Where Temple's bound loses for ¹Ag, ³B₂u and ¹B₂u in Li₂⁴⁺ beside two charges −1/2 (60° rhombus, R = 0.8 bohr)

Two electrons move in the continuum around fixed point charges: X(1), Li(1), X(2) and Li(2) go round a rhombus of side R, whose angle at X(1) is 60°, where R = 0.8. In atomic units Ĥ = h₁ + h₂ + 1/r₁₂, with h = −∇²/2 + (1/2)/r_X(1) − 3/r_Li(1) + (1/2)/r_X(2) − 3/r_Li(2). Energies omit the Coulomb energy among the centres, −4·(3/2)/0.8 + 9/0.8 + (1/4)/1.386 ≈ 3.930. The point group is D2h, with X(1) at (0.69, 0, 0), Li(1) at (0, 0.40, 0), X(2) at (−0.69, 0, 0) and Li(2) at (0, −0.40, 0). In each of the sectors ¹Ag (totally symmetric), ³B₂u (transforming like y) and ¹B₂u, the levels are E₀ ≤ E₁ ≤ …, with each multiplet counted once. How is a trial function's residual spread over kinetic energy, and what does weighting it gain?

Bounds are rounded outwards (lower ones and ρ down, upper ones up), and gaps and percentages come from the printed numbers. Gaps, w and w·m are rounded up, and shares of ‖r‖² down.

Certified lower bounds on the levels of h include −7.816 (1ag), −5.087 (1b₂u), −2.365 (2ag), −1.741 (2b₂u) and −0.910 (3b₂u). Their sums bound the levels of Ĥ, as the repulsion is positive. Bazley's projection, 1/r₁₂ ≥ (Q r₁₂ Q)⁻¹ with Q spanned by the pairs of 37 orbitals, restores part of it:

sector | some low configurations without repulsion | Bazley's E₀ ≥ | Bazley's E₁ ≥
¹Ag | (1ag)² −15.632, 1ag 2ag −10.181, (1b₂u)² −10.174 | −14.061 | −9.471
³B₂u | 1ag 1b₂u −12.903, 1ag 2b₂u −9.557, 1ag 3b₂u −8.726 | −11.867 | −9.035
¹B₂u | 1ag 1b₂u −12.903, 1ag 2b₂u −9.557, 1ag 3b₂u −8.726 | −11.199 | −8.994

For a normalized ψ of K symmetrized correlated Gaussians, λ = ⟨Ĥ⟩ is an upper bound and r = (Ĥ − λ)ψ is the residual. If λ < ρ ≤ E₁, then (Ĥ − E₀)(Ĥ − ρ) ≥ 0, which gives Temple's E₀ ≥ λ − ‖r‖²/(ρ − λ). Even with half its kinetic energy, h is certified to stay above −12.6. So with T the electrons' kinetic energy and any s > 0, Ĥ + c ≥ (T + s)/2 for c = 25.2 + s/2. Dividing the product by Ĥ + c discounts the residual's short wavelengths, and gives the weighted bound E₀ ≥ λ − μ(ρ + c)/(ρ − λ) for a certified μ ≥ 2⟨r|(T + s)⁻¹|r⟩. Both norms are rounded up far enough to cover the rounding of λ.

Both norms come from m(t) = ⟨r|exp(−tT)|r⟩, in which kinetic energies above about 1/t are damped: ‖r‖² = m(0), and μ must be at least 2∫exp(−st)m(t)dt over t > 0. That integrand is convex, so trapezoids overestimate it, and any μ ≥ Σ w·m will do. The weight w is exp(−st) times the lengths of the intervals beside t, with 2/s for the unbounded one. Each sector's first table has m for several bases, and that sum for the largest, all rounded up. Its second compares some smaller bases' gaps with their error, estimated by the height δ of their λ above the best one.

¹Ag has ρ = −9.471, s = 5 and c = 27.7:

t | m, K = 16 | m, K = 64 | m, K = 256 | w | w·m
0 | 9.62 | 1.80 | 0.341 | 1.00×10⁻⁶ | 3.41×10⁻⁷
1×10⁻⁶ | not computed | not computed | 0.00790 | 5.00×10⁻⁶ | 3.95×10⁻⁸
5×10⁻⁶ | not computed | 0.233 | 0.00270 | 1.90×10⁻⁵ | 5.13×10⁻⁸
2×10⁻⁵ | not computed | 0.0884 | 0.00101 | 9.50×10⁻⁵ | 9.60×10⁻⁸
0.0001 | 2.12 | 0.0283 | 0.000349 | 0.000480 | 1.68×10⁻⁷
0.0005 | 0.926 | 0.00868 | 0.000136 | 0.00190 | 2.59×10⁻⁷
0.002 | 0.322 | 0.00284 | 5.58×10⁻⁵ | 0.00941 | 5.26×10⁻⁷
0.01 | 0.0686 | 0.000676 | 1.36×10⁻⁵ | 0.0457 | 6.22×10⁻⁷
0.05 | 0.0109 | 9.60×10⁻⁵ | 1.58×10⁻⁶ | 0.148 | 2.34×10⁻⁷
0.2 | 0.00140 | 1.15×10⁻⁵ | 1.46×10⁻⁷ | 0.203 | 2.97×10⁻⁸

The sum is at most 2.37×10⁻⁶. With μ = 2.37×10⁻⁶ and λ = −13.96146357 the gap is 2.37×10⁻⁶·18.229/4.49046357 ≤ 0.00000963, against Temple's 0.341/4.49046357 ≤ 0.0760. So E₀ ∈ [−13.96147320, −13.96146357].

K | λ | δ | ‖r‖² | μ | Temple gap/δ | weighted gap/δ
4 | −13.880 | 0.0815 | 32.1 | 0.182 | 89 | 9.2
8 | −13.939 | 0.0225 | 21.6 | 0.0537 | 215 | 9.7
16 | −13.9568 | 0.00466 | 9.62 | 0.0119 | 460 | 10
32 | −13.96100 | 0.000464 | 4.33 | 0.00123 | 2078 | 11
64 | −13.961418 | 4.56×10⁻⁵ | 1.80 | 0.000127 | 8791 | 11

³B₂u has ρ = −9.035, s = 5 and c = 27.7:

t | m, K = 16 | m, K = 64 | m, K = 256 | w | w·m
0 | 9.97 | 1.23 | 0.415 | 2.00×10⁻⁷ | 8.30×10⁻⁸
2×10⁻⁷ | not computed | not computed | 0.0472 | 1.00×10⁻⁶ | 4.72×10⁻⁸
1×10⁻⁶ | not computed | not computed | 0.00977 | 4.80×10⁻⁶ | 4.69×10⁻⁸
5×10⁻⁶ | not computed | 0.138 | 0.00253 | 1.90×10⁻⁵ | 4.81×10⁻⁸
2×10⁻⁵ | not computed | 0.0595 | 0.000930 | 9.50×10⁻⁵ | 8.84×10⁻⁸
0.0001 | 1.59 | 0.0206 | 0.000315 | 0.000480 | 1.52×10⁻⁷
0.0005 | 0.446 | 0.00642 | 0.000118 | 0.00190 | 2.25×10⁻⁷
0.002 | 0.175 | 0.00212 | 5.03×10⁻⁵ | 0.00941 | 4.74×10⁻⁷
0.01 | 0.0534 | 0.000597 | 1.42×10⁻⁵ | 0.0457 | 6.49×10⁻⁷
0.05 | 0.00762 | 9.37×10⁻⁵ | 2.00×10⁻⁶ | 0.148 | 2.96×10⁻⁷
0.2 | 0.000850 | 8.01×10⁻⁶ | 2.06×10⁻⁷ | 0.203 | 4.19×10⁻⁸

The sum is at most 2.16×10⁻⁶. With μ = 2.16×10⁻⁶ and λ = −11.8453116 the gap is 2.16×10⁻⁶·18.665/2.8103116 ≤ 0.0000144, against Temple's 0.415/2.8103116 ≤ 0.148. So E₀ ∈ [−11.8453260, −11.8453116].

K | λ | δ | ‖r‖² | μ | Temple gap/δ | weighted gap/δ
4 | −11.746 | 0.0993 | 33.7 | 0.193 | 125 | 13
8 | −11.824 | 0.0213 | 19.6 | 0.0437 | 330 | 14
16 | −11.8419 | 0.00341 | 9.97 | 0.00801 | 1042 | 16
32 | −11.84486 | 0.000452 | 3.89 | 0.00110 | 3063 | 16
64 | −11.845274 | 3.76×10⁻⁵ | 1.23 | 9.92×10⁻⁵ | 11640 | 18

¹B₂u has ρ = −8.994, s = 5 and c = 27.7:

t | m, K = 16 | m, K = 64 | m, K = 256 | w | w·m
0 | 10.3 | 2.25 | 0.325 | 1.00×10⁻⁶ | 3.25×10⁻⁷
1×10⁻⁶ | not computed | not computed | 0.0137 | 5.00×10⁻⁶ | 6.85×10⁻⁸
5×10⁻⁶ | not computed | 0.494 | 0.00514 | 1.90×10⁻⁵ | 9.77×10⁻⁸
2×10⁻⁵ | not computed | 0.187 | 0.00236 | 9.50×10⁻⁵ | 2.25×10⁻⁷
0.0001 | 2.53 | 0.0485 | 0.000845 | 0.000480 | 4.06×10⁻⁷
0.0005 | 0.918 | 0.0156 | 0.000289 | 0.00190 | 5.50×10⁻⁷
0.002 | 0.366 | 0.00560 | 0.000112 | 0.00941 | 1.06×10⁻⁶
0.01 | 0.107 | 0.00149 | 2.82×10⁻⁵ | 0.0457 | 1.29×10⁻⁶
0.05 | 0.0139 | 0.000194 | 3.77×10⁻⁶ | 0.148 | 5.58×10⁻⁷
0.2 | 0.00143 | 1.79×10⁻⁵ | 3.39×10⁻⁷ | 0.203 | 6.89×10⁻⁸

The sum is at most 4.65×10⁻⁶. With μ = 4.65×10⁻⁶ and λ = −11.0458456 the gap is 4.65×10⁻⁶·18.706/2.0518456 ≤ 0.0000424, against Temple's 0.325/2.0518456 ≤ 0.159. So E₀ ∈ [−11.0458880, −11.0458456].

K | λ | δ | ‖r‖² | μ | Temple gap/δ | weighted gap/δ
1 | −10.037 | 1.01 | 51.8 | 1.60 | 49 | 28
2 | −10.711 | 0.335 | 45.4 | 0.573 | 79 | 19
4 | −10.929 | 0.117 | 31.7 | 0.217 | 140 | 18
8 | −11.013 | 0.0328 | 18.9 | 0.0701 | 285 | 20
32 | −11.0448 | 0.00105 | 5.72 | 0.00233 | 2656 | 20

At most 2.72 m(t) of ‖r‖² can lie at kinetic energies T < 1/t, so the rest lies higher. That share is shown for the largest basis, using a lower bound on its ‖r‖². The table also gives the factors by which the error and the two norms fall as K grows, and the enclosure's width relative to the ionization energy (the ion's ground energy, from a separate trial function, less this level's upper bound: −7.814 + 13.961 = 6.147 for ¹Ag, −7.814 + 11.845 = 4.031 for ³B₂u, −7.814 + 11.045 = 3.231 for ¹B₂u).

sector | share of ‖r‖² | K | δ falls by | μ by | ‖r‖² by | width | seconds for the largest basis
¹Ag | 1 − 2.72·0.00790/0.339 ≥ 93% at T > 1000000 | 16 → 64 | 102 | 94 | 5.3 | 0.00016% | 93
³B₂u | 1 − 2.72·0.00977/0.413 ≥ 93% at T > 1000000 | 16 → 64 | 91 | 81 | 8.1 | 0.00036% | 100
¹B₂u | 1 − 2.72·0.0137/0.323 ≥ 88% at T > 1000000 | 4 → 32 | 111 | 93 | 5.5 | 0.0013% | 83